Rydberg blockade on a 13-site patch of the honeycomb lattice, at detuning Δ = 0.5

13 atoms sit on a triangular grid of spacing 1 (dots are empty):
   .   1   .
 .   2   .   3
   .   4   5
 6   7   .   8
   .   9  10
 .  11   .  12
   .  13   .
A radius of 1.9 blockades 33 pairs. No such pair may be doubly excited. In units of half the Rabi frequency, H = −Σ σˣᵢ − Δk on the allowed configurations, where k counts excited atoms and Δ = 0.5. Bound the lowest energy E₀.

Bounds, including those on Hψ/ψ, ⟨k⟩ and the cliques' levels, are rounded outwards (lower ones down, upper ones up). Widths come from the printed bounds.

Keeping the blockade only inside the cliques {1,2}, {3,4,5,8}, {6}, {7,9,10,11}, {12,13} enlarges the space, which can only lower the energy. Each clique is then a superatom whose drive grows as √size, with lowest level −(0.5 + √(0.25 + 4×4))/2 > −2.266, −(0.5 + √(0.25 + 4×2))/2 > −1.687 and −(0.5 + √(0.25 + 4×1))/2 > −1.281, so E₀ ≥ −2×2.266 − 2×1.687 − 1.281 = −9.187.

Off-diagonal elements are ≤ 0, so E₀ ≥ min Hψ/ψ for any ψ > 0 (Barta). The N(k) configurations with k excitations leave at most F(k) atoms free to be excited. Take ψ = 0.72ᵏ. Then Hψ/ψ (last column) is lowest for an excited set that leaves the most free:
k | N | such a set | its free atoms | F | −k/0.72 − 0.5k − 0.72F ≥
0 | 1 | {} | {1…13} | 13 | −9.36
1 | 13 | {1} | {5…13} | 9 | −8.37
2 | 45 | {1,6} | {5,8,10,11,12,13} | 6 | −8.1
3 | 51 | {2,3,6} | {10,11,12,13} | 4 | −8.55
4 | 22 | {1,5,6,11} | {12} | 1 | −8.28
5 | 3 | {1,5,6,11,12} | {} | 0 | −9.45
So this ψ gives E₀ ≥ −9.45. From above, ψ = 0.7ᵏ weights the rows by N×0.49ᵏ ≈ 1, 6.37, 10.8, 6.00, 1.27, 0.0847. The unrounded weights give ⟨k⟩ ≥ 2.016, so E₀ ≤ −(0.5 + 2/0.7)⟨k⟩ ≤ −6.76.

Now let ψ be any function of k. Barta gives E₀ ≥ −8.38 if every ratio r(k) = ψ(k+1)/ψ(k) has F(k)r(k) ≤ 8.38 − 0.5k − k/r(k−1). Rounding each down:
  r(0) = 8.38/13 → 0.644
  r(1) = (8.38 − 0.5 − 1/0.644)/9 → 0.703
  r(2) = (8.38 − 1 − 2/0.703)/6 → 0.755
  r(3) = (8.38 − 1.5 − 3/0.755)/4 → 0.726
  r(4) = (8.38 − 2 − 4/0.726)/1 → 0.87
and finally 8.38 − 2.5 − 5/0.87 ≈ 0.13 ≥ 0. This is a tridiagonal eigenproblem with squared off-diagonals (k+1)F(k) = 13, 18, 18, 16, 5. Rayleigh's upper bound replaces F(k) by its mean (k+1)N(k+1)/N(k), giving 13, 2²×45/13 ≈ 13.8, 3²×51/45 ≈ 10.2, 4²×22/51 ≈ 6.90, 5²×3/22 ≈ 3.41.

Or each excited atom brings its own factor:
atoms | neighbours | factor | true occupation ≈
1, 13 | 1: {2,3,4} | 0.85 | 0.20
6 | 6: {4,7,9} | 1.03 | 0.54
2, 11 | 2: {1,4,5,7} | 0.78 | 0.30
3, 12 | 3: {1,4,5,8} | 0.78 | 0.26
5, 10 | 5: {2,3,4,7,8,10} | 0.71 | 0.12
8 | 8: {3,4,5,9,10,12} | 0.47 | 0.08
7 | 7: {2,4,5,6,9,10,11} | 0.47 | 0.02
4, 9 | 4: {1,2,3,5…9} | 0.22 | 0.01
Of the 135 configurations, none is worse than the first of these three:
  none excited, all free: −2×0.85 − 4×0.78 − 2×0.22 − 2×0.71 − 1.03 − 2×0.47 ≥ −8.650
  {1,5,9} excited, none free: −1.5 − 1/0.85 − 1/0.71 − 1/0.22 ≥ −8.631
  {1,5,6,11,12} excited, none free: −2.5 − 1/0.85 − 1/0.71 − 1/1.03 − 2/0.78 ≥ −8.620
So E₀ ≥ −8.650, against −9.45 with one factor.

Barta's and Rayleigh's bounds, each optimized separately, with parameters counted after symmetry and widths relative to the 4.7407 that driving provably gains below −2.5:
  ψ(k), from the two tridiagonal eigenvalues (5 parameters): [−8.3739, −6.8673], 32%
  a factor per excited atom (8 parameters): [−8.6307, −7.1721], 31%
  × a function of k (12 parameters): [−7.9884, −7.1973], 17%
  × a factor per free atom (19 parameters): [−7.3451, −7.2369], 2.3%
  × pair factors at distance 2 in the blockade graph (35 parameters): [−7.2971, −7.2390], 1.2%
  eigenvector (all 135 configurations): [−7.2408, −7.2407]

Eigenvectors also give E₀ ≥ −6.6708 at Δ = 0.25 and −7.8873 at 0.75. By concavity in Δ, the ground state's ⟨k⟩ lies between 4(7.2407 − 6.6708) = 2.2796 and 4(7.8873 − 7.2407) = 2.5864.